Checking a proposed bound for the Majorana–Hubbard model on a sawtooth ring of four triangles

The γᵢ are Hermitian, with γᵢγⱼ + γⱼγᵢ = 2δᵢⱼ, and act on 16 states, of both fermion parities. A string is a Hermitian product such as iγ₁γ₂, and squares to 1. A bound on the lowest eigenvalue E₀ is claimed by adding the numbered lines. Is the proof sound, and is the claim true?
  (a) H = iγ₁γ₂ + iγ₁γ₃ + iγ₁γ₇ + iγ₁γ₈ + iγ₂γ₃ + iγ₃γ₄ + iγ₃γ₅ + iγ₄γ₅ + iγ₅γ₆ + iγ₅γ₇ + iγ₆γ₇ + iγ₇γ₈ + 3γ₁γ₃γ₅γ₇
    (1) iγ₁γ₂ + iγ₁γ₇ + iγ₁γ₈ ≥ −√3, as these anticommute
    (2) iγ₂γ₃ + iγ₃γ₄ ≥ −√2, as these anticommute
    (3) iγ₃γ₅ + iγ₄γ₅ + iγ₅γ₆ + iγ₅γ₇ ≥ −2, as these anticommute
    (4) 3γ₁γ₃γ₅γ₇ + iγ₆γ₇ + iγ₇γ₈ ≥ −√11, as these anticommute
    Claim: E₀ ≥ −2 − √2 − √3 − √11
  (b) H = −2iγ₁γ₂ + iγ₁γ₃ + iγ₁γ₇ − 2iγ₁γ₈ − 2iγ₂γ₃ − 2iγ₃γ₄ + iγ₃γ₅ − 2iγ₄γ₅ − 2iγ₅γ₆ + iγ₅γ₇ − 2iγ₆γ₇ − 2iγ₇γ₈ + 2γ₁γ₃γ₅γ₇
    (1) −2iγ₁γ₂ + iγ₁γ₃ + iγ₁γ₇ − 2iγ₁γ₈ ≥ −√10, as these anticommute
    (2) −2iγ₂γ₃ − 2iγ₃γ₄ ≥ −2√2, as these anticommute
    (3) iγ₃γ₅ − 2iγ₄γ₅ − 2iγ₅γ₆ + iγ₅γ₇ ≥ −√10, as these anticommute
    (4) 2γ₁γ₃γ₅γ₇ − 2iγ₆γ₇ − 2iγ₇γ₈ ≥ −2√3, as these anticommute
    Claim: E₀ ≥ −2√2 − 2√3 − 2√10

Proved bounds are rounded outwards (lower ones down, upper ones up). Percentages come from the rounded numbers as printed.

(a) Line by line:
(1) (iγ₁γ₂ + iγ₁γ₇ + iγ₁γ₈)² = 3, so the minimum is −√3.
(2) (iγ₂γ₃ + iγ₃γ₄)² = 2, so the minimum is −√2.
(3) (iγ₃γ₅ + iγ₄γ₅ + iγ₅γ₆ + iγ₅γ₇)² = 4, so the minimum is −2.
(4) (3γ₁γ₃γ₅γ₇ + iγ₆γ₇ + iγ₇γ₈)² = 11, so the minimum is −√11.
The left sides add up to H − (iγ₁γ₃), not to H. With the missing term bounded by its size, the argument proves only E₀ ≥ −√3 − √2 − 2 − √11 − 1 = −3 − √2 − √3 − √11 ≥ −9.4629, against the claimed −2 − √2 − √3 − √11 ≈ −8.4629.

For an upper bound, start from the uniform mixture with iγ₂γ₃ = iγ₅γ₆ = iγ₁γ₇ = −1. With c = cos θ and s = sin θ, U = exp(iθG/2) has U†PU = cP + i·sPG if P anticommutes with G. Apply U in turn for
  G = iγ₂γ₅, c₁ = 3/5, s₁ = −4/5
  G = iγ₁γ₅, c₂ = 4/5, s₂ = 3/5
  G = iγ₁γ₆, c₃ = 12/13, s₃ = 5/13
  G = iγ₄γ₆, c₄ = 4/5, s₄ = 3/5
Only products of the fixed strings have nonzero means in the starting state, so ⟨iγ₁γ₂⟩ = s₁s₃ = −4/13, ⟨iγ₁γ₃⟩ = s₁s₂c₃ = −144/325, ⟨iγ₁γ₇⟩ = −c₂c₃ = −48/65, ⟨iγ₁γ₈⟩ = ⟨iγ₇γ₈⟩ = 0, ⟨iγ₂γ₃⟩ = −c₁ = −3/5, ⟨iγ₃γ₄⟩ = s₁s₂s₃s₄ = −36/325, ⟨iγ₃γ₅⟩ = s₁c₂ = −16/25, ⟨iγ₄γ₅⟩ = −c₁c₂c₃s₄ = −432/1625, ⟨iγ₅γ₆⟩ = −c₁c₂c₃c₄ = −576/1625, ⟨iγ₅γ₇⟩ = −s₂ = −3/5, ⟨iγ₆γ₇⟩ = −c₂s₃c₄ = −16/65, ⟨γ₁γ₃γ₅γ₇⟩ = s₁c₃ = −48/65. This gives ⟨H⟩ = −4/13 − 144/325 − 48/65 − 3/5 − 36/325 − 16/25 − 432/1625 − 576/1625 − 3/5 − 16/65 + 3·(−48/65) ≤ −6.5218. That does not contradict the claim.

On any set of mutually anticommuting strings P, Σ⟨P⟩² ≤ 1, because the operator Σ⟨P⟩P has the mean Σ⟨P⟩² and squares to that same number. These inequalities can be added with weights. The weighted sets
  1 × {iγ₁γ₃, iγ₂γ₃, iγ₃γ₄, iγ₃γ₅}
  1 × {iγ₃γ₅, iγ₄γ₅, iγ₅γ₆, iγ₅γ₇}
  1 × {iγ₁γ₂, iγ₂γ₃, γ₁γ₃γ₅γ₇}
  1 × {iγ₃γ₄, iγ₄γ₅, γ₁γ₃γ₅γ₇}
  1 × {iγ₅γ₆, iγ₆γ₇, γ₁γ₃γ₅γ₇}
  1 × {iγ₁γ₂, iγ₁γ₃, iγ₁γ₇, iγ₁γ₈}
  1 × {iγ₁γ₇, iγ₅γ₇, iγ₆γ₇, iγ₇γ₈}
  1 × {iγ₁γ₈, iγ₇γ₈, γ₁γ₃γ₅γ₇}
add up to 2⟨iγ₁γ₂⟩² + 2⟨iγ₁γ₃⟩² + 2⟨iγ₁γ₇⟩² + 2⟨iγ₁γ₈⟩² + 2⟨iγ₂γ₃⟩² + 2⟨iγ₃γ₄⟩² + 2⟨iγ₃γ₅⟩² + 2⟨iγ₄γ₅⟩² + 2⟨iγ₅γ₆⟩² + 2⟨iγ₅γ₇⟩² + 2⟨iγ₆γ₇⟩² + 2⟨iγ₇γ₈⟩² + 4⟨γ₁γ₃γ₅γ₇⟩² ≤ 8. By Cauchy–Schwarz, with each squared coupling divided by its coefficient in that sum,
  ⟨H⟩² ≤ 8·(1/2 + 1/2 + 1/2 + 1/2 + 1/2 + 1/2 + 1/2 + 1/2 + 1/2 + 1/2 + 1/2 + 1/2 + 9/4) = 66,
so E₀ ≥ −√66 ≥ −8.1241. The claim is true, though its proof was not sound.

Hence −8.1241 ≤ E₀ ≤ −6.5218, a gap of 25% of the trial energy's depth below the spectrum's mean (at 0). Numerically (uncertified) E₀ ≈ −7.5428, so the upper bound has 64% of the slack.

(b) Line by line:
(1) (−2iγ₁γ₂ + iγ₁γ₃ + iγ₁γ₇ − 2iγ₁γ₈)² = 10, so the minimum is −√10.
(2) (−2iγ₂γ₃ − 2iγ₃γ₄)² = 8, so the minimum is −2√2.
(3) (iγ₃γ₅ − 2iγ₄γ₅ − 2iγ₅γ₆ + iγ₅γ₇)² = 10, so the minimum is −√10.
(4) (2γ₁γ₃γ₅γ₇ − 2iγ₆γ₇ − 2iγ₇γ₈)² = 12, so the minimum is −2√3.
The left sides add up to H. So the proof is sound, and E₀ ≥ −2√2 − 2√3 − 2√10 ≥ −12.6171.

For an upper bound, start from the state with iγ₁γ₂ = iγ₃γ₄ = iγ₅γ₆ = iγ₇γ₈ = 1. Apply U in turn for
  G = iγ₂γ₈, c₁ = 15/17, s₁ = 8/17
  G = iγ₂γ₄, c₂ = 15/17, s₂ = 8/17
  G = iγ₄γ₆, c₃ = 4/5, s₃ = 3/5
  G = iγ₆γ₈, c₄ = 12/13, s₄ = 5/13
Then ⟨iγ₁γ₂⟩ = c₁c₂ = 225/289, ⟨iγ₁γ₃⟩ = ⟨iγ₁γ₇⟩ = ⟨iγ₃γ₅⟩ = ⟨iγ₅γ₇⟩ = ⟨γ₁γ₃γ₅γ₇⟩ = 0, ⟨iγ₁γ₈⟩ = s₁c₄ + c₁s₂s₃s₄ = 1992/3757, ⟨iγ₂γ₃⟩ = s₂ = 8/17, ⟨iγ₃γ₄⟩ = c₂c₃ = 12/17, ⟨iγ₄γ₅⟩ = s₃ = 3/5, ⟨iγ₅γ₆⟩ = c₃c₄ = 48/65, ⟨iγ₆γ₇⟩ = s₁s₂s₃c₄ + c₁s₄ = 8679/18785, ⟨iγ₇γ₈⟩ = c₁c₄ − s₁s₂s₃s₄ = 2868/3757. This gives ⟨H⟩ = −2·(225/289) − 2·(1992/3757) − 2·(8/17) − 2·(12/17) − 2·(3/5) − 2·(48/65) − 2·(8679/18785) − 2·(2868/3757) ≤ −10.0981.

Hence −12.6171 ≤ E₀ ≤ −10.0981, a gap of 25% of the trial energy's depth below the spectrum's mean (at 0). Numerically E₀ ≈ −11.2594, so the lower bound has 54% of the slack.